Weighted cluster bounds for the infinite-U Hubbard model on the honeycomb lattice at n = 1/3

Spin-½ electrons move on an infinite two-dimensional lattice with sites A and B in each cell, and the operators c are projected so that no site is doubly occupied. Each cell's bonds, with the far end's cell offset in brackets, are A–B, B–A(1,0), B–A(0,1). Each site has three bonds.

  H = −Σ_bonds t T_ij,

with T_ij = Σ_σ (c†_iσ c_jσ + h.c.) and n_i = n_i↑ + n_i↓. Here t = 1. There are n = 1/3 electrons per site, or 2/3 per cell, and e is the ground-state energy per site. How well do clusters of 2 to 10 sites bound e from below?

Bounds are rounded outwards (lower ones down, upper ones up), and a tiny safety margin can shift even round values. Unless stated otherwise, gaps and percentages come from the printed numbers.

Single bonds. First write H as a sum of two-site operators h.
  3 per cell: h = −T_12. With N = 0 to 2 electrons the lowest levels are 0, −1 and 0.
A bond holds N = 2/3 on average, and the cheapest mixture has N = 0 and 1, with weights 1/3 and 2/3, so e ≥ 3/2 × [1/3 × (0) + 2/3 × (−1)] = −1.0000.

Upper bounds come from trial states. Uncorrelated sites, filled at random, have energy 0. A Fermi sea with one fixed spin direction on each site (a net spin of 0.17 per site) gives e ≤ −0.6536. Separate strips holding 11/12 of the bonds, in matrix-product states of bond dimension 50, give e ≤ −0.6270. A gap is the distance from a lower bound to −0.6536, relative to the energy 0.6536 gained over the uncorrelated sites.

Anderson's clusters. Averaging a ground state over the lattice's symmetries keeps its energy and gives equivalent terms equal means. All sites are equivalent. So if a cluster operator h has the same total coefficient, for each type of term, as one cell of H − μ Σ n_i, then 2e − (2/3)μ = ⟨h⟩, which is at least the lowest level λ of h over all sectors of particle number and Sᶻ. Each bound has its own best μ, and a cluster's means refer to a mixture of the lowest states of h with the right density. The table gives the lower bound on e when each total is shared equally, and when the shares are optimized. Sites are named by position, so B10 is site B of cell (1,0).
row | sites | shape | bonds | largest sector | equal weights | optimized | gap | seconds
(a) | A00 B00 A01 | path | 2 | 6 | −1.0607 | −1.0001 | 53% | <0.1
(b) | A00 B00 A01 A10 | star | 3 | 12 | −0.9107 | −0.8589 | 31% | <0.1
(c) | A01 B01 A10 B10 A11 | path | 4 | 30 | −0.8996 | −0.8661 | 33% | <0.1
(d) | A00 B00 A01 B01 A10 | tree | 4 | 30 | −0.8941 | −0.8398 | 28% | <0.1
(e) | B00 A01 B01 A10 B10 A11 | 6-ring | 6 | 90 | −0.8661 | −0.8661 | 33% | <0.1
(f) | A01 B01 A02 B10 A11 B11 | tree | 5 | 90 | −0.9137 | −0.8292 | 27% | 0.1
(g) | A00 B00 A01 B01 A10 B10 A11 | 6-ring, one dangling site | 7 | 210 | −0.8366 | −0.8104 | 24% | 0.2
(h) | A01 B01 A02 B02 B10 A11 B11 | tree | 6 | 210 | −0.8734 | −0.8066 | 23% | 0.3
(i) | A01 B01 A02 B02 B10 A11 B11 A12 | 6-ring, two dangling sites | 8 | 560 | −0.8257 | −0.7809 | 19% | 0.5
(j) | A01 B01 A02 A10 B10 A11 B11 A20 | tree | 7 | 560 | −0.8668 | −0.7891 | 21% | 0.5
(k) | A01 B01 A02 B02 B10 A11 B11 A12 A21 | 6-ring, three dangling sites | 9 | 1680 | −0.8263 | −0.7652 | 17% | 1
(l) | B00 A01 B01 A02 B02 A10 B10 A11 B11 A12 | two 6-rings | 11 | 4200 | −0.7911 | −0.7693 | 18% | 3
(m) | A01 B01 A02 B02 B10 A11 B11 A12 B12 A21 | 6-ring, four dangling sites | 10 | 4200 | −0.8135 | −0.7571 | 16% | 7
With equal weights (f), (h), (j) and (k) each lose to some smaller cluster. Optimized, (i) with 8 sites beats every equal-weight row. At equal size, optimized (f) beats (e), (h) beats (g) and (m) beats (l) despite having fewer bonds.

Number the sites as listed, from 1. Row (b) has bonds 12 23 24. Its optimized weights, at μ = −1.15, round to
  h = −3(T_12 + T_23 + T_24)/3 + 0.76(n_1 + n_3 + n_4)/3 + 1.54 n_2.
With 0, 1, 2, … electrons the lowest levels are about 0.00, −0.951, −0.951, −0.44, 2.30. The proved minimum gives e ≥ [−0.9511 − 1.15 × 2/3]/2 ≥ −0.8589.

Row (d) has bonds 12 23 25 34. Its optimized weights, at μ = −1.53, round to
  h = −1.4(T_12 + T_25)/2 − 1.1 T_23 − 0.5 T_34 + 0.58(n_1 + n_5)/2 + 1.36 n_2 + 0.83 n_3 + 0.29 n_4.
The levels are about 0.00, −0.659, −0.659, −0.34, 0.51, 3.06. The proved minimum gives e ≥ [−0.6595 − 1.53 × 2/3]/2 ≥ −0.8398.

Row (f) has bonds 12 23 25 45 56. Its optimized weights, at μ = −1.11, round to
  h = −1.89(T_12 + T_23 + T_45 + T_56)/4 − 1.11 T_25 + 0.3(n_1 + n_3 + n_4 + n_6)/4 + 1.92(n_2 + n_5)/2.
The levels are about 0.00, −0.72, −0.918, −0.85, −0.72, −0.05, 2.22. The proved minimum gives e ≥ [−0.9183 − 1.11 × 2/3]/2 ≥ −0.8292.

Row (k) has bonds 12 23 26 34 48 56 67 78 79. In its certificate, at μ = −1.16, h is the sum over rows of the coefficient times the average of the operators.
operators | equal share | mean at equal shares (uncertified) | optimized coefficient, rounded
T_ij, total −3:
  T_12, T_79 | 2/9 | 0.54 | −0.48
  T_23, T_78 | 2/9 | 0.54 | −0.64
  T_26, T_67 | 2/9 | 0.51 | −1.22
  T_34, T_48 | 2/9 | 0.63 | −0.35
  T_56 | 1/9 | 0.50 | −0.31
n_i, total 2.32:
  n_1, n_9 | 2/9 | 0.17 | 0.15
  n_2, n_7 | 2/9 | 0.45 | 1
  n_3, n_8 | 2/9 | 0.37 | 0.33
  n_4 | 1/9 | 0.44 | 0.12
  n_5 | 1/9 | 0.16 | 0.05
  n_6 | 1/9 | 0.42 | 0.67
The levels are about 0.00, −0.51, −0.743, −0.757, −0.747, −0.64, −0.44, −0.004, 0.78, 2.32. The proved minimum gives e ≥ [−0.7573 − 1.16 × 2/3]/2 ≥ −0.7654. A separate certificate, not shown, has less rounded coefficients, and its own minimum over all particle numbers gives −0.7652. Equal weights let ⟨n_2⟩ exceed ⟨n_5⟩ by 0.29, and the optimum brings both to about 0.33.

Reweighting (k) gains 0.0611, or 35% of its gap at equal weights. By the unrounded bounds of separate runs, reweighting only n_i gives 63% of that gain and only T_ij gives 21%.

Result: −0.7571 ≤ e ≤ −0.6536, a gap of 16%. The lower bound comes from row (m), by a separate certificate that is not shown.